A four-state model of the kinetic energy of trans-diphosphene, bounded by hand

trans-Diphosphene, HPPH, is a chain H–P–P–H with dihedral angle τ (0° is cis), with its middle bond along z, lying in the yz plane when planar. It has P–H = 1.44 Å, P–P = 2.04 Å, ∠HPP = 94° and τ = 180°. Take the Coulomb Hamiltonian Ĥ of 8 electrons (24 more are frozen) in 8 orbitals: 6bu² 6ag² 7ag² 2au² of Hartree–Fock (RHF) in cc-pVDZ, and the 4 virtual combinations closest to the STO-3G space. A is the kinetic energy, ½Σp² over the 8 active electrons (in Eh).

Keep only the RHF determinant Φ and the normalized parts 2au² → 2bg² of ĤΦ, 6ag → 8ag of AΦ and 7ag 2au → 2bg 7bu of ĤΦ. In that order, rounding defines a finite model. With rows separated by semicolons, the energy above Φ's, in 0.01 Eh, is
H = [0, 10, 0, 7; 10, 45, 0, 7; 0, 0, 66, 0; 7, 7, 0, 78],
and A = 10.455 + 0.1B, with
B = [0, 0, 8, 0; 0, 25, 0, 0; 8, 0, 13, 0; 0, 0, 0, 25].
Enclose ⟨B⟩ in the lowest eigenvector ψ of H, whose eigenvalue is E₀. Bounds are rounded outwards.

The bounds on s² and 2sΔ, and the second proof's energy U, are rounded up before they are used. Widths and the percentage come from the printed numbers.

Without its first row and column, H has Gershgorin discs that start at 45 − 7 = 38, 66 and 78 − 7 = 71. By interlacing, its second eigenvalue is at least β = 38. The discs of B give −8 ≤ B ≤ 25. A trial vector with mean energy U and variance σ² is within an angle of ψ whose sine s obeys s² ≤ σ²/(σ² + (β − U)²). If B has mean b and variance Δ² in it, splitting ψ along and across it gives b − 2sΔ − s²(b + 8) ≤ ⟨B⟩ ≤ b + 2sΔ + s²(25 − b).

Φ itself has U = b = 0, σ² = 10² + 7² = 149 and Δ² = 8² = 64. So s² ≤ 149/(149 + 38²) ≈ 0.0936, 2sΔ ≤ 4.90, and ⟨B⟩ lies in [−6, 8].

First-order perturbation theory gives (1, −10/45, 0/66, −7/78), and 20 times that rounds to v = (20, −4, 0, −2). Then v·v = 420, Hv = (−54, 6, 0, −44) and Bv = (0, −100, 160, −50), so U = −1016/420 ≈ −2.41905, σ² = 4888/420 − U² ≈ 5.7863, b = 500/420 ≈ 1.190 and Δ² = 38100/420 − b² ≈ 89.30. So s² ≤ 5.7863/(5.7863 + 40.419²) ≈ 0.00353, 2sΔ ≤ 1.13, and ⟨B⟩ lies in [0.0, 2.5].

Correcting each entry but the first by its residual over H_ii − U gives (20, −4 + 3.7/47.4, 0/68.4, −2 + 48.8/80.4), and 5 times that rounds to v = (100, −20, 0, −7). Then v·v = 10449, Hv = (−249, 51, 0, 14) and Bv = (0, −500, 800, −175), so U = −26018/10449 ≈ −2.48999904, σ² = 64798/10449 − U² ≈ 0.0012637, b = 11225/10449 ≈ 1.074 and Δ² = 920625/10449 − b² ≈ 86.95. So s² ≤ 0.0012637/(0.0012637 + 40.49²) ≈ 7.71×10⁻⁷, 2sΔ ≤ 0.0164, and ⟨B⟩ lies in [1.057, 1.091].

A second proof needs no gap. If H + λB − L is positive, its mean in ψ gives λ⟨B⟩ ≥ L − E₀ ≥ L − U, with U = −2.48999 from the last v. Each L is just under the lowest eigenvalue of H + λB, found numerically, at the best of 12 round λ of each sign. For λ = 0.005 and L = −2.48468 that matrix is [2.48468, 10, 0.04, 7; 10, 47.60968, 0, 7; 0.04, 0, 68.54968, 0; 7, 7, 0, 80.60968]. Eliminating from the last row up, exactly but shown rounded, leaves [1.876813, 9.392133, 0.04; 9.392133, 47.001813, 0; 0.04, 0, 68.54968], then [1.876789, 9.392133; 9.392133, 47.001813], and finally 1.876789 − 9.392133²/47.001813 ≈ 7×10⁻⁶. All pivots are positive, so ⟨B⟩ ≥ (−2.48468 + 2.48999)/0.005 = 1.062.

For λ = −0.005 and L = −2.49544 that matrix is [2.49544, 10, −0.04, 7; 10, 47.37044, 0, 7; −0.04, 0, 68.43044, 0; 7, 7, 0, 80.37044]. Eliminating from the last row up, exactly but shown rounded, leaves [1.885763, 9.390323, −0.04; 9.390323, 46.760763, 0; −0.04, 0, 68.43044], then [1.88574, 9.390323; 9.390323, 46.760763], and finally 1.88574 − 9.390323²/46.760763 ≈ 1×10⁻⁵. All pivots are positive, so ⟨B⟩ ≤ (−2.49544 + 2.48999)/(−0.005) = 1.09.

The second proof's interval is 1.2 times narrower than the first proof's best. Together they put ⟨B⟩ in [1.062, 1.09], and this model's ⟨A⟩ in [10.5612, 10.564] Eh. Diagonalization (uncertified) gives E₀ = −2.49002, a second eigenvalue of 45.1 against β = 38, and ⟨B⟩ = 1.076, of whose size the width is 2.6%. With all ¹Ag states of these orbitals, ⟨A⟩ would be 10.62; the bounds cover neither the truncation nor the rounding.